The transverse-field Ising model on a 12-site fragment of the honeycomb lattice, at Γ = 1

With Pauli matrices on 12 sites, H = C − Γ Σ Xᵢ and C = Σ J ZᵢZⱼ over 12 bonds:
J = 1 on 1–5, 2–3, 2–6, 3–7, 4–8, 5–6, 5–9, 6–10, 7–8, 7–11, 8–12, 10–11
Bound the lowest energy E₀.

Bounds are rounded outwards (lower ones down, upper ones up), and the values g(b) are rounded down before they are summed. Errors come from the printed bounds.

C is least, −12, in 2 configurations, such as {1,3,6,8,9,11} down. So −12 − 12×1 = −24 ≤ E₀ ≤ −12. Give each site half of its bonds' energy, of size at most ½Σ|J|. Xᵢ anticommutes with that, so E₀ ≥ −4×√(1² + 0.5²) − 4×√(1² + 1²) − 4×√(1² + 1.5²) ≥ −17.341.

No off-diagonal element is positive, so E₀ ≥ min Hψ/ψ over configurations, for any ψ > 0 (Barta). Take ψ = r^(C/2) with r = 0.657. If flipping site i raises C by 2bᵢ, then Hψ/ψ = Σ g(bᵢ) with g(b) = −b/2 − 0.657ᵇ, which is at least −1.784 at b = 3, −1.432 at 2, −1.157 at 1, −1 at 0, −1.023 at −1, −1.317 at −2, −2.027 at −3. The worst configuration at each value of C:
C | configurations | down spins of the worst | Hψ/ψ
−12 | 2 | {1,3,6,8,9,11} | 4g(3) + 4g(2) + 4g(1) ≥ −17.492
−10 | 12 | {2,4,5,7,10} | 3g(3) + 4g(2) + 4g(1) + g(−1) ≥ −16.731
−8 | 60 | {2,5,7,10} | 3g(3) + 4g(2) + 2g(1) + 3g(−1) ≥ −16.463
−6 | 220 | {1,3,6,9,11} | 2g(3) + 4g(2) + 3g(1) + 2g(−1) + g(−3) ≥ −16.84
−4 | 510 | {2,4,7,10} | g(3) + 4g(2) + 3g(1) + 3g(−1) + g(−3) ≥ −16.079
−2 | 792 | {2,5,10} | 2g(3) + 2g(2) + 2g(1) + 2g(0) + 2g(−1) + 2g(−3) ≥ −16.846
0 | 904 | {1,3,5,6,9,11} | 4g(2) + 2g(1) + 4g(−1) + 2g(−3) ≥ −16.188
2 | 792 | {1,6,9} | 2g(3) + 2g(1) + 2g(0) + 2g(−1) + 2g(−2) + 2g(−3) ≥ −16.616
4 | 510 | {2,3,5,6,7,8,10,11} | 6g(1) + 4g(−2) + 2g(−3) ≥ −16.264
6 | 220 | {5} | g(3) + 2g(1) + 3g(−1) + 4g(−2) + 2g(−3) ≥ −16.489
8 | 60 | {1,9} | 3g(1) + 2g(−1) + 4g(−2) + 3g(−3) ≥ −16.866
10 | 12 | {1} | g(1) + 4g(−1) + 4g(−2) + 3g(−3) ≥ −16.598
12 | 2 | {} | 4g(−1) + 4g(−2) + 4g(−3) ≥ −17.468
So Barta's bound is E₀ ≥ −17.492.

The eigenvector certifies −15.60179 ≤ E₀ ≤ −15.60178. It has mean X ≈ 0.61, and weight ≈ 0.25 on the 2 minima of C. Optimized Barta and Rayleigh bounds, with sizes counted after symmetry, and errors from that upper end relative to the 3.60178 that it gains below −12:
  log ψ ∝ C (1 parameter): −17.486 (52%) and −15.159 (12%)
  a weight per bond (4 parameters): −17.275 (46%) and −15.178 (12%)
  + ZᵢZⱼ at distance 2 (9 parameters): −16.154 (15%) and −15.482 (3.3%)
  + all ZᵢZⱼ (19 parameters, 0.1 s): −15.954 (9.8%) and −15.561 (1.1%)
  + any function of each bᵢ (21 parameters, 0.3 s): −15.841 (6.6%) and −15.571 (0.85%)
Minimizing ⟨H⟩ subject only to ⟨O†O⟩ ≥ 0 needs no enumeration. It gives −15.989 (11%; 61 moments) with O spanned by 1 and single Paulis, −15.989 (11%; 98 moments) with bond ZZ too and −15.666 (1.8%; 430 moments, 0.4 s) with all bond strings.

The two simple lower bounds at other fields, each retuned:
Γ | anticommutation ≥ | r | Barta ≥ | E₀ ≤
0.25 | −12.45 | 0.4 | −12.63 | −12.22
3 | −38.24 | 0.8502 | −38.26 | −37.01
10 | −120.70 | 0.9514 | −120.71 | −120.30